Stark shift of 2-vinylpyrrole at 15 kV/cm

Treat 2-vinylpyrrole (SMILES C=Cc1ccc[nH]1), with the dihedral N–C–C–C near 180°, as a rigid rotor with principal axes a, b and c, ignoring nuclear spin and any torsion or inversion (whose tunnelling can average away a component of a real dipole). Its calculated dipole (B3LYP/def2-SVPD) is 0.34 D along the a axis and 1.72 D along the b axis. With no angular momentum about the field, a state is a function of the field's direction n = (x, y, z) in the frame (a, b, c). In GHz, with its rounded rotational constants, a coupling of 0.5034 per D·kV/cm and L = −i n×∇ on the unit sphere,

H = 7.76 L_x² + 1.97 L_y² + 1.57 L_z² − 2.6x − 13y.

Bound its lowest eigenvalue E, and how well 15 kV/cm orients the dipole. All claims are about this model, not about experiment.

Bounds, including derived ones and any figure marked "at least", are rounded outwards (lower ones down, upper ones up), and the field term's minimum is rounded down. Gaps and percentages come from the printed bounds.

The field term alone gives E ≥ −13.2575. To use the kinetic energy, take Barta's bound E ≥ min Hψ/ψ with ψ = exp(k·n). The linear part of this local energy is (3.54k_x − 2.6)x + (9.33k_y − 13)y, when k_z = 0, and the rest is −7.76(n×k)_x² − 1.97(n×k)_y² − 1.57(n×k)_z². Cancelling the linear part, with k ≈ (0.734, 1.39, 0), proves E ≥ −16.2, worse than before. The better choice k = (0.3, 0.75, 0) has

Hψ/ψ ≈ −1.538x − 6.003y − 0.883x² + 0.707xy − 0.141y² − 4.542z².

Add 4.55(x² + y² + z² − 1), which is zero, and complete the squares:

3.667(x + 0.09634y − 0.2097)² + 4.375(y − 0.6691)² + 0.0077z² − 6.67.

Done in exact fractions, this gives E ≥ −6.67.

From above, k = (0.4, 1.06, 0) has |⟨n⟩| = coth 2|k| − 1/(2|k|) = 0.58043, with |k| = 1.1330, and energy (0.58043/1.1330)(1.77·0.4² + 4.665·1.06² − 2.6·0.4 − 13·1.06). Hence E ≤ −4.76.

For a convergent ladder, keep the spherical harmonics up to J, and within the rest replace the field term by its minimum, about −13.2575. That lowers H and leaves only shell J + 1 coupled; higher shells lie above 1.57(J + 2)(J + 3) − 13.2575. At J = 0 the coupled levels solve E = −2.6²/[3(−9.72 − E)] − 13²/[3(−3.93 − E)], the rest of shell 1 lies at −3.53, and the bound is the least of all these.

J | lower | Ritz (upper) | gap/|E| | time
0 | −11 | 0 | 225% | 5 ms
1 | −5.9 | −4.3 | 33% | 4 ms
2 | −4.902 | −4.855 | 0.96% | 5 ms
3 | −4.88170 | −4.88072 | 0.020% | 6 ms
4 | −4.881427 | −4.881415 | 0.00025% | 7 ms
5 | −4.8814244 | −4.8814242 | 4.1×10⁻⁶% | 9 ms

So the exponentials miss E by 37% from below and 2.5% from above, and the ladder passes them at J = 1 and J = 2. Second-order perturbation theory, −(2.6²/3.54 + 13²/9.33)/3 = −6.67, is too low by at least 1.7. Harmonic libration about the field, with quanta 6.452 and 14.14, gives half their sum less 13.2575, or −2.962, too high by at least 1.9. Taken alone, the dipole along a gives [−0.57072, −0.57071] and the dipole along b gives [−4.6147, −4.6146]; their sum is too low by at least 0.30.

E is concave in the field, and its slope against the relative field is −√(2.6² + 13²)⟨cos⟩, for the angle between dipole and field. At 14.85 and 15.15 kV/cm it is at least −4.80351 and −4.95966, against at most −4.88142 midway. So (−4.80351 + 4.88142)/0.01 ≤ √(2.6² + 13²)⟨cos⟩ ≤ (−4.88142 + 4.95966)/0.01, and for 2-vinylpyrrole ⟨cos⟩ lies in [0.5876, 0.5902]. The last Ritz state has ⟨n⟩ = (0.201, 0.56, 0), uncertified, for a dipole along (0.196, 0.981, 0). The next eigenvalue of this H, 3.54 above E without a field, lies in [1.007888, 1.007891] by the last row's matrices, which is 5.88931 to 5.88932 above it.

Gaps and ratios use the printed bounds unless stated. Intermediate decimals and uncertified values are each rounded from full precision, but the libration estimate uses the printed ones. The comparisons with E use the table's best bounds, which are tighter than the worked exponentials'.